The order of the low levels of two electrons on charges 1/2, 1 and 1/2 (isosceles triangle with apex angle 90°, R = 2 bohr)

Two electrons move in the continuum around fixed point charges: X(1) and X(3) are each a distance R from X(2), at an angle of 90°, where R = 2. In atomic units Ĥ = h₁ + h₂ + 1/r₁₂, with h = −∇²/2 − (1/2)/r_X(1) − 1/r_X(2) − (1/2)/r_X(3). Energies omit the Coulomb energy among the centres, 2·(1/2)/2 + (1/4)/2.828 ≈ 0.588. The point group is C2v, with X(1) at (0, 1.41, −0.71), X(2) at (0, 0, 0.71) and X(3) at (0, −1.41, −0.71). Levels are numbered 1¹A₁, 2¹A₁, … in each sector. How much of their order can be proved?

Bounds are rounded outwards (lower ones down, upper ones up). Gaps come from the printed numbers.

The states of h below −0.096 are counted by the eigenvalues above 1 of its Birman–Schwinger kernel. Expanding that in 1518 Sturmians, with a bound on the rest, shows that eigenvalue number 31 is at most 0.931, so there are only 30: 13×a₁ + 7×b₂ + 7×b₁ + 3×a₂. Gaussian orbitals |i⟩ approximate those, and 5×a₁ + 3×b₂ + a₂ + 2×b₁ more allow for correlation. Bounds on their residuals prove h ≥ Σ eᵢ|i⟩⟨i| − 0.096(1 − P), where P projects on all 41. These are the main ones used below, with their radius about the centre of charge, their mean inverse distance from each kind of centre (which shows where they sit) and their e:

orbital | √⟨r²⟩ | ⟨1/r_X(1)⟩ | ⟨1/r_X(2)⟩ | e
1a₁ | 1.61 | 0.55 | 1.02 | −1.0100
1b₂ | 2.84 | 0.52 | 0.43 | −0.5096
2a₁ | 2.86 | 0.45 | 0.51 | −0.4938
1b₁ | 3.37 | 0.34 | 0.38 | −0.4101
3a₁ | 4.6 | 0.26 | 0.35 | −0.3483

Without repulsion a configuration has its bare energy, the sum of its e. A state with an electron outside P is only known to lie above −1.0100 − 0.096 = −1.1060, a ceiling on every bound from these orbitals. Bazley's projection restores part of the repulsion: by Cauchy–Schwarz, 1/r₁₂ is at least the operator that is (Q r₁₂ Q)⁻¹ on a set Q of configurations and 0 elsewhere, so that replacement lowers every level. Here Q holds all 1681 products, and the true Ĥ in the same space gives upper bounds (21 s). Each gap is relative to the level's distance below the one-electron ion at −1.010.

level | leading configuration (uncertified) | its bare energy | lower | upper | gap
1¹A₁ | (1a₁)² 87% | −1.0100 − 1.0100 = −2.0200 | −1.482 | −1.462 | 4.4%
1³B₂ | 1a₁ 1b₂ 89% | −1.0100 − 0.5096 = −1.5196 | −1.203 | −1.199 | 2.1%
1³A₁ | 1a₁ 2a₁ 84% | −1.0100 − 0.4938 = −1.5038 | −1.194 | −1.189 | 2.8%
1¹B₂ | 1a₁ 1b₂ 64% | −1.0100 − 0.5096 = −1.5196 | −1.154 | −1.148 | 4.3%
2¹A₁ | 1a₁ 2a₁ 48% | −1.0100 − 0.4938 = −1.5038 | −1.142 | −1.135 | 5.6%
1³B₁ | 1a₁ 1b₁ 77% | −1.0100 − 0.4101 = −1.4201 | −1.141 | −1.138 | 2.3%
2³A₁ | 1a₁ 3a₁ 74% | −1.0100 − 0.3483 = −1.3583 | −1.132 | −1.130 | 1.7%
1¹B₁ | 1a₁ 1b₁ 56% | −1.0100 − 0.4101 = −1.4201 | −1.124 | −1.120 | 3.6%
3¹A₁ | 1a₁ 3a₁ 52% | −1.0100 − 0.3483 = −1.3583 | −1.117 | −1.113 | 3.9%

The same calculation puts every other level at −1.106 or above, so exactly 5·1 + 4·3 = 17 states lie lower, counting each level's spin and spatial degeneracy. The proved order is 1¹A₁ < 1³B₂ < 1³A₁ < 1¹B₂ < {2¹A₁, 1³B₁} < 2³A₁ < 1¹B₁ < 3¹A₁, with overlapping enclosures in braces. Repulsion puts 2³A₁ below 1¹B₁, although 1a₁ 3a₁ starts 0.0618 above 1a₁ 1b₁.

Separate Temple–Lehmann bounds with correlated Gaussians narrow 1¹A₁ to [−1.46526419, −1.46526168], 1³B₂ to [−1.2000746, −1.2000487], 1³A₁ to [−1.1906252, −1.1905491] and 2³A₁ to [−1.13112, −1.13068].

Where one configuration makes up at least half of both a triplet and a singlet of the same symmetry, the best of these enclosures test Hund's rule. The means are those of the pure configuration in each spin:

configuration | levels | ⟨r₁₂⟩ | ⟨1/r₁₂⟩ | singlet − triplet | lower level
1a₁ 1b₂ | 1³B₂, 1¹B₂ | 3.31, 2.75 | 0.353, 0.479 | [0.0460487, 0.0520746] | triplet
1a₁ 1b₁ | 1³B₁, 1¹B₁ | 3.62, 3.25 | 0.326, 0.403 | [0.014, 0.021] | triplet
1a₁ 3a₁ | 2³A₁, 3¹A₁ | 4.45, 4.34 | 0.263, 0.324 | [0.01368, 0.01812] | triplet